Enclosing the natural occupation numbers of 3-fluorophenol

3-Fluorophenol, C₆H₅FO, is the planar ring C(OH)–CH–C(F)–CH–CH–CH, numbered 1 to 6 in that order, with O7 on C1 and F8 on C3. The ring atoms lie on a circle in the yz plane, with z pointing from its centre to C1 and numbers increasing from +z towards +y, and outside bonds are radial (120° angles within substituents, O–H turned towards the next ring atom). It has C1–C2 = 1.41, C2–C3 = 1.39, C3–C4 = 1.39, C4–C5 = 1.40, C5–C6 = 1.40, C6–C1 = 1.40, C1–O7 = 1.35, C3–F8 = 1.34, O–H = 0.97 and C–H = 1.09 Å. Ĥ is the Coulomb Hamiltonian of 10 π electrons (48 more are frozen) in 8 orbitals: π₁² π₂² π₃² π₄² π₅² of Hartree–Fock (RHF) in cc-pVDZ, and the 3 virtual π combinations closest to the STO-3G space. Its rounded integrals define a finite-basis problem, not the continuum one. Energies are in mEh, with totals counted from E(RHF) = −404.439 Eh. The Fock levels are π₁ −694 (85% on F8), π₂ −597 (65% on O7), π₃ −484, π₄ −347 (35% on C2), π₅ −320 (32% on C4), π₆ 224 (34% on C5), π₇ 235 (32% on C1) and π₈ 453. Percentages are uncertified weights of orbitals on atoms and, below, of vectors in excitations i → a of the RHF determinant (only the largest are listed).

ψ is the lowest of 1176 ¹A′ states (in Cs), and n₁ ≥ … ≥ n₈ are the eigenvalues of its spin-summed one-electron density matrix. Given sharp floors L under its energy and β under the next level, bound them from the energies E and occupations of trial states φ: Ritz vectors in the Hartree–Fock determinant's Krylov spaces. Bounds are rounded outwards. Widths are taken from the printed bounds; other table entries, intermediate steps and diagnostics use unrounded values.

As an exception, sums of occupations come from their rounded bounds. The margin (±) from Weyl's inequality is rounded up.

The second ¹A′ level (44% π₅ → π₆), rounded down, is β = 173. A verified Cholesky factorization of Ĥ − β plus a rank-one term proves that only ψ lies below it (this step needs the whole matrix, and is not timed below). A converged Temple bound gives L ≈ −65.613. By Eckart, the angle between φ and ψ has sin²θ ≤ (E − L)/(β − L). Half of any orbital's occupation is a probability, sin²α, and no measurement separates two states by more than their angle, so α moves by at most θ. By min–max this holds for each n_k.

Krylov 4 lies 0.61953 above L, so θ ≤ arcsin √(0.61953/238.613) ≈ 0.05098. Its n₆ = 0.0752 has α = 0.1951, so ψ's lies between 2 sin²(0.1951 − θ) and 2 sin²(0.1951 + θ), in [0.041, 0.119]. Its n₅ = 1.9284 has α = 1.3804, so ψ's lies between 2 sin²(1.3804 − θ) and 2 sin²(1.3804 + θ), in [1.885, 1.962]. Weyl's inequality with the trace distance gives only n₆ = 0.0752 ± 0.102, which does not even prove it positive. The last column divides by the uncertified true n₆ = 0.0777.
φ | dimension | ms to find φ | E − L | θ ≤ | true θ (uncertified) | n₅ of φ | of ψ | n₆ of φ | of ψ | width/n₆
RHF | 1 | <0.1 | 65.6 | 0.552 | 0.30 | 2 | [1.450, 2] | 0 | [0, 0.550] | 7.1
Krylov 2 | 2 | 2 | 10.9 | 0.216 | 0.13 | 1.9600 | [1.754, 2] | 0.0418 | [0, 0.250] | 3.2
Krylov 4 | 4 | 4 | 0.620 | 0.0510 | 0.028 | 1.9284 | [1.885, 1.962] | 0.0752 | [0.041, 0.119] | 1.0
Krylov 6 | 6 | 6 | 0.0533 | 0.0150 | 0.010 | 1.9248 | [1.913, 1.936] | 0.0781 | [0.066, 0.091] | 0.32
Krylov 8 | 8 | 8 | 0.0125 | 0.00723 | 0.0049 | 1.9248 | [1.919, 1.931] | 0.0779 | [0.072, 0.084] | 0.15
Krylov 12 | 12 | 11 | 8.91×10⁻⁵ | 0.000612 | 0.00029 | 1.9250 | [1.92452, 1.92546] | 0.0777 | [0.07720, 0.07816] | 0.012

With Krylov 12's θ ≤ 0.000612:
occupation | φ's natural orbital | in φ | α | in ψ
n₁ | 94% π₁ | 1.99962 | 1.55706 | [1.999588, 1.999656]
n₂ | 82% π₂ | 1.99893 | 1.54765 | [1.99887, 1.99899]
n₃ | 79% π₃ | 1.96699 | 1.44197 | [1.96667, 1.96731]
n₄ | 82% π₅ | 1.92586 | 1.37706 | [1.92540, 1.92633]
n₅ | 86% π₄ | 1.92499 | 1.37591 | [1.92452, 1.92546]
n₆ | 98% π₆ | 0.07768 | 0.19838 | [0.07720, 0.07816]
n₇ | 98% π₇ | 0.07443 | 0.19413 | [0.07397, 0.07490]
n₈ | 100% π₈ | 0.03149 | 0.12580 | [0.03118, 0.03180]

The weak occupations, from n₆ on, add up to [0.1823, 0.1849], while 10 less the others gives [0.1822, 0.1850]. Between 0.02 and 1.98, a common rule for choosing active orbitals, lie n₃ to n₈, and provably no others. Lowering L by 0.1 would widen n₆ to [0.062, 0.095], by 1 to [0.035, 0.136] and by 10 to [0, 0.304].